Frustrating spins 1/2 and 1 on a 9-site fragment of the face-centred cubic lattice

Sites 1, 2, 5, 6, 7 have spin s = 1/2; sites 3, 4, 8, 9 have spin s = 1. H = Σ J Sᵢ·Sⱼ over 13 bonds:
J = 2 on 1–8, 2–8, 3–5, 4–5, 5–9
J = 1 on 1–6, 2–7, 5–6, 5–7
J = x on 3–9, 4–9, 6–8, 7–8
As x rises from 0, bound the first point x* at which the ground state's total spin changes.

Bounds are rounded outwards (lower ones down, upper ones up), and the intercepts and slopes of the states' lines are rounded up. Percentages come from the printed bounds.

Write H = A + xB. For x ≤ 0, Lieb–Mattis applies to the sublattices {1,2,5} and {3,4,6,7,8,9}, of spins 3×1/2 = 3/2 and 4×1 + 2×1/2 = 5, so S = 7/2. Let E be the lowest energy with S = 7/2, and F that of the other 6 sectors. Certified diagonalization (<0.1 s) gives, at x = 0:
S | multiplets | energy ≥ | slope ⟨B⟩ ≤
1/2 | 102 | −6.763 | −0.284
3/2 | 148 | −7.762 | 2.715
5/2 | 128 | −8.160 | 2.663
7/2 | 76 | −8.634 | 2.595
9/2 | 31 | −6.235 | 2.679
11/2 | 8 | −1.938 | 2.992
13/2 | 1 | 5.999 | 3.001

Split B into solvable pieces, with S(…) summing spins:
  S₈·S(6,7) ≥ −1×(1 + 1) = −2
  S₉·S(3,4) ≥ −1×(2 + 1) = −3
So B ≥ −2 − 3 = −5. By Weyl, F ≥ −8.16 − 5x while E's state at x = 0 gives E ≤ −8.633 + 2.595x, so x* ≥ 0.473/7.595 ≥ 0.0622.

E and F are concave, so they lie above their chords and below their states' lines ⟨A⟩ + x⟨B⟩. The spin holds while one of E's lines is under F's chords, and has changed once one of F's lines is under E's chords. A coarse scan first finds the spin changed at x = 0.5, so start there.
x = 0.5: E ≥ −7.453 with line −8.475 + 2.047x, and F ≥ −7.928 (S = 5/2) with line −7.45 − 0.953x.
  −8.633 + 2.595x minus F's chord is −0.473 at 0 and 0.5925 at 0.5, so x* ≥ 0.5×0.473/1.0655 ≥ 0.22.
  −7.45 − 0.953x minus E's chord is 1.184 at 0 and −0.4735 at 0.5, so x* ≤ 0.5×1.184/1.6575 ≤ 0.36.
x = 0.3: E ≥ −7.892 with line −8.588 + 2.327x, and F ≥ −7.767 (S = 5/2) with line −7.564 − 0.671x.
  [0, 0.3] is safe: at worst, at 0.3, −7.889 < −7.767.
  −8.588 + 2.327x minus F's chord is −0.1229 at 0.3 and 0.5035 at 0.5, so x* ≥ 0.3 + 0.2×0.1229/0.6264 ≥ 0.3392.
  −7.564 − 0.671x minus E's chord is 0.1267 at 0.3 and −0.4465 at 0.5, so x* ≤ 0.3 + 0.2×0.1267/0.5732 ≤ 0.3443.
x = 0.347: E ≥ −7.7831 with line −8.5701 + 2.2685x, and F ≥ −7.7991 (S = 5/2) with line −7.5459 − 0.7295x.
  −8.5701 + 2.2685x minus F's chord is −0.12255 at 0.3 and 0.0161695 at 0.347, so x* ≥ 0.3 + 0.047×0.12255/0.1387195 ≥ 0.3415.
  −7.5459 − 0.7295x minus E's chord is 0.12725 at 0.3 and −0.0159365 at 0.347, so x* ≤ 0.3 + 0.047×0.12725/0.1431865 ≤ 0.3418.

So 0.3415 ≤ x* ≤ 0.3418. The width is 0.088% of the lower end, and Weyl's bound reached 18% of that end. To first order in x, S = 1/2 would cross at (−6.763 + 8.634)/(2.595 + 0.284) ≈ 0.650. Classical spins start to cant near 0.333. Further diagonalization finds a ground state with S = 5/2 at x = 0.343 and 0.5; S = 3/2 at x = 1, 1.5, 2, 3, 5 and 10.